Anisotropic two-photon Rabi model: bounds on ⟨σz⟩

A doublet (σz = ±1, σ₊ = σ₋† = |↑⟩⟨↓|) couples to an untruncated oscillator a. In units of a's quantum,
H = a†a + σz + 0.25(a²σ₊ + a†²σ₋) + 0.2(a†²σ₊ + a²σ₋).
Enclose ⟨σz⟩ in the lowest of the states that H connects to |0,↓⟩ (no quanta).

Bounds are rounded outwards (lower ones down, upper ones up), and pivots are rounded down. Widths come from the printed numbers.

a²σ₊ annihilates |0,↓⟩, and a†²σ₊ and a†²σ₋ alternately generate |0,↓⟩, |2,↑⟩, |4,↓⟩, |6,↑⟩, |8,↓⟩, …. In this chain d(n) = ⟨n|H|n⟩ and β(n) = ⟨n−1|H|n⟩², counting sites from 0.
|4j,↓⟩: d(2j) = 4j − 1, β(2j) = 0.0625(4j)(4j−1).
|4j+2,↑⟩: d(2j+1) = (4j+2) + 1 = 4j + 3, β(2j+1) = 0.04(4j+2)(4j+1).
Thus d = −1, 3, 3, 7, 7, 11, 11, 15, … and β = 0, 0.08, 0.75, 1.2, 3.5, 3.6, 8.25, 7.28, ….

The lowest state is a trial state for H + εσz, whose lowest level therefore obeys E(ε) ≤ E(0) + ε⟨σz⟩. So E(0) is needed from above, and E(±ε) from below. The state ψ = (200, −15, 3) has Σψ² = 40234 and Σdψ² = −40000 + 675 + 27 = −39298, and the links subtract 2(3000√0.08 + 45√0.75) ≥ 1774.9, so ⟨H⟩ ≤ (−39298 − 1774.9)/40234 ≤ −1.0208. Its own value of σz, (−40000 + 225 − 9)/40234 ≈ −0.989, is no bound.

For ε = 0.05, d(2j) = 4j − 1.05 and d(2j+1) = 4j + 3.05. For any weight q > 0, a link can lower the energy by at most qψ(n)² + (β/q)ψ(n−1)², by a completed square. So H ≥ diag R, with R(n) = d(n) − q(n) − β(n+1)/q(n+1) and q(0) = 0. The weights q(2j) = 0.625(4j) and q(2j+1) = 0.625(4j+2) give
R(2j) = 4j − 1.05 − 0.625(4j) − 0.064(4j+1) = 1.244j − 1.114,
R(2j+1) = 4j + 3.05 − 0.625(4j+2) − 0.1(4j+3) = 1.1j + 1.5.
Beyond site 3, R(n) ≥ R(4) = 1.374 ≥ x = −1.0705, so there the pivots of H − x, eliminated inwards by p(n) = d(n) − x − β(n+1)/p(n+1), are at least q(n). From q(4) = 5, rounding down:
p(3): 8.1205 − 3.5/5 → 7.4205
p(2): 4.0205 − 1.2/7.4205 → 3.8587
p(1): 4.1205 − 0.75/3.8587 → 3.9261
p(0): 0.0205 − 0.08/3.9261 → 0.0001
All are positive, so E(0.05) ≥ −1.0705.

For ε = −0.05, d(2j) = 4j − 0.95 and d(2j+1) = 4j + 2.95. The same q gives R(2j) = 1.244j − 1.014 and R(2j+1) = 1.1j + 1.4. Beyond site 3, R(n) ≥ R(4) = 1.474 ≥ x = −0.9716, and from q(4) = 5:
p(3): 7.9216 − 3.5/5 → 7.2216
p(2): 4.0216 − 1.2/7.2216 → 3.8554
p(1): 3.9216 − 0.75/3.8554 → 3.727
p(0): 0.0216 − 0.08/3.727 → 0.0001
So E(−0.05) ≥ −0.9716.

Hence ⟨σz⟩ ≥ (−1.0705 + 1.0208)/0.05 = −0.994 and ⟨σz⟩ ≤ (−1.0208 + 0.9716)/0.05 = −0.984. With more digits in the energies:
last site kept | ε | lower | upper | width/range of σz
1 | ±0.1 | −1.006 | −0.971 | 0.018
1 | ±0.01 | −1.15 | −0.82 | 0.17
1 | ±0.001 | −2.59 | 0.61 | 1.6
3 | ±0.1 | −0.9897 | −0.9884 | 6.5e-4
3 | ±0.01 | −0.98957 | −0.98867 | 4.5e-4
3 | ±0.001 | −0.9931 | −0.9852 | 0.0040
6 | ±0.1 | −0.9897 | −0.9885 | 6.0e-4
6 | ±0.01 | −0.98919 | −0.98906 | 6.5e-5
6 | ±0.001 | −0.989131 | −0.989118 | 6.5e-6

The curvature −E″(0) ≈ 0.011 adds about 0.011|ε| to the width at small ε, while errors in the energies are divided by |ε|. From the row with last site 6 and ε = ±0.001, −0.989131 ≤ ⟨σz⟩ ≤ −0.989118.